The mean radius and kinetic energy of a quark pair in the Cornell potential, for l = 3

One particle moves in the 3D continuum with H = −½∇² + V, where V = −3/r + r. Its lowest state with angular momentum l = 3 is ψ, with energy E₀. Enclose the mean radius ⟨r⟩ and the kinetic energy ⟨T⟩, using trial functions that are r³ exp(−κr) times a polynomial of n terms. Bounds are rounded outwards. Widths are taken from the printed bounds; other table entries, intermediate steps and diagnostics use unrounded values.

The bound τ is rounded up, except where it multiplies another number. The table's energies E and the margin after “within” are rounded up too.

As r is convex in 1/r, it lies above its tangent at r = 5/2, 5 − 25/(4r). So V ≥ 5 − 37/(4r), and the second l = 3 level is at least β = 5 − (37/4)²/50 = 2631/800 ≈ 3.288.

Take the radial trial function φ = (1 + 10r)g, with g = r³ exp(−7r/3). Averages over the density g²r² are [rᵏ] = (k + 8)!/(40320×(14/3)ᵏ). Hφ = hg, with h = −101/(3r) + 1511/18 − 236r/9 + 10r². The squared norm is 1 + 270/7 + 20250/49 = 22189/49, while [(1 + 10r)h] = −707/36 − 4549/18 + 21957/14 − 51075/49 + 334125/343 = 15160559/12348 ≈ 1227.77 and [h²] ≈ 71407/162 − 3297.151 + 2855185/324 − 205568/21 + 479215/49 − 5108.746 + 2504.894 ≈ 3343.03. So E ≈ 2.7113, which before rounding leaves the variance σ² ≈ 0.031281. By Temple and Eckart, φ's angle to ψ has tan θ ≤ τ = σ/(β − E) = 0.17686/0.57745 ≈ 0.3063.

A small angle alone does not bound an unbounded A. But expanding ⟨ψ|A|φ⟩ about either state shows that their means differ by at most τ(Δ + Δ_ψ), where Δ and Δ_ψ are the standard deviations of A in φ and ψ. For A = r, φ has ⟨A⟩ = 726273/310646 ≈ 2.338 and ⟨A²⟩ ≈ 5.9709, so Δ = 0.7106. The gap limits ψ's spread: Aψ's excited part has the energy ½⟨A′²⟩, so Δ_ψ² ≤ ⟨A′²⟩/(2(β − E)) ≤ 0.9306². So ⟨A⟩ ≤ 2.338 + 0.3063×(0.7106 + 0.9306) ≈ 2.841. From below, A ≥ 0 is enough (Weinhold): ⟨A⟩ ≥ ⟨ψ|A|φ⟩²/2.338 ≥ (2.338 − 0.3063×0.7106)²/(2.338(1 + τ²)) ≈ 1.758.

Take A = T. For l = 3, the kinetic energy T obeys T/2 − 3/r ≥ −9/16, so T ≤ 2(H + 9/16). The error δ = φ − ψ cos θ has ‖δ‖² ≤ τ²/(1 + τ²) = 0.0858 and, by Temple, ⟨δ|H − E₀|δ⟩ = E − E₀ ≤ σ²/(β − E) = 0.0542. So ⟨δ|T|δ⟩ ≤ 2(0.0542 + 0.0858×3.274) ≈ 0.670. In φ, ⟨A⟩ = 713881/399402 ≈ 1.787, and since √⟨A⟩ is a norm, cos θ √⟨A⟩ in ψ is within 0.819 of 1.337. That gives [0.26, 5.09].

Each row takes the round κ with the least τ, in a range set by a numerical estimate of ⟨r⟩, with round coefficients up to n = 2 and Ritz vectors beyond, all evaluated in exact rationals. The times leave out the search:
n | κ | ms | E | σ | τ | ⟨r⟩ in φ | in ψ | ⟨T⟩ in φ | in ψ
1 | 7/4 | 0.4 | 2.79018 | 0.415 | 0.833 | 2.571 | [0.79, 4.12] | 1.531 | [0.0, 16.2]
2 | 7/3 | 0.8 | 2.71130 | 0.177 | 0.307 | 2.338 | [1.75, 2.85] | 1.787 | [0.26, 5.09]
3 | 2 | 1 | 2.70019 | 0.111 | 0.189 | 2.293 | [1.98, 2.59] | 1.832 | [0.70, 3.62]
4 | 5/2 | 2 | 2.69715 | 0.0496 | 0.0839 | 2.275 | [2.15, 2.41] | 1.853 | [1.27, 2.56]
6 | 5/2 | 3 | 2.69693 | 0.00772 | 0.0131 | 2.275 | [2.258, 2.296] | 1.853 | [1.75, 1.96]
8 | 11/3 | 5 | 2.69692 | 0.00120 | 0.00204 | 2.2749 | [2.2723, 2.2780] | 1.853 | [1.837, 1.869]
12 | 4 | 6 | 2.69692 | 1.96×10⁻⁵ | 3.31×10⁻⁵ | 2.274865 | [2.274823, 2.274916] | 1.85281 | [1.85256, 1.85307]

The last intervals are 0.0041% and 0.028% of their middles wide. Finite differences (uncertified) give ⟨r⟩ = 2.275 and ⟨T⟩ = 1.853, and the rest of the spectrum from 3.89, so β keeps 50% of the gap. The worked φ's true tan θ is 0.089, against 0.31. For ⟨r⟩, the true Δ_ψ is 0.623, against the last row's bound of 0.920.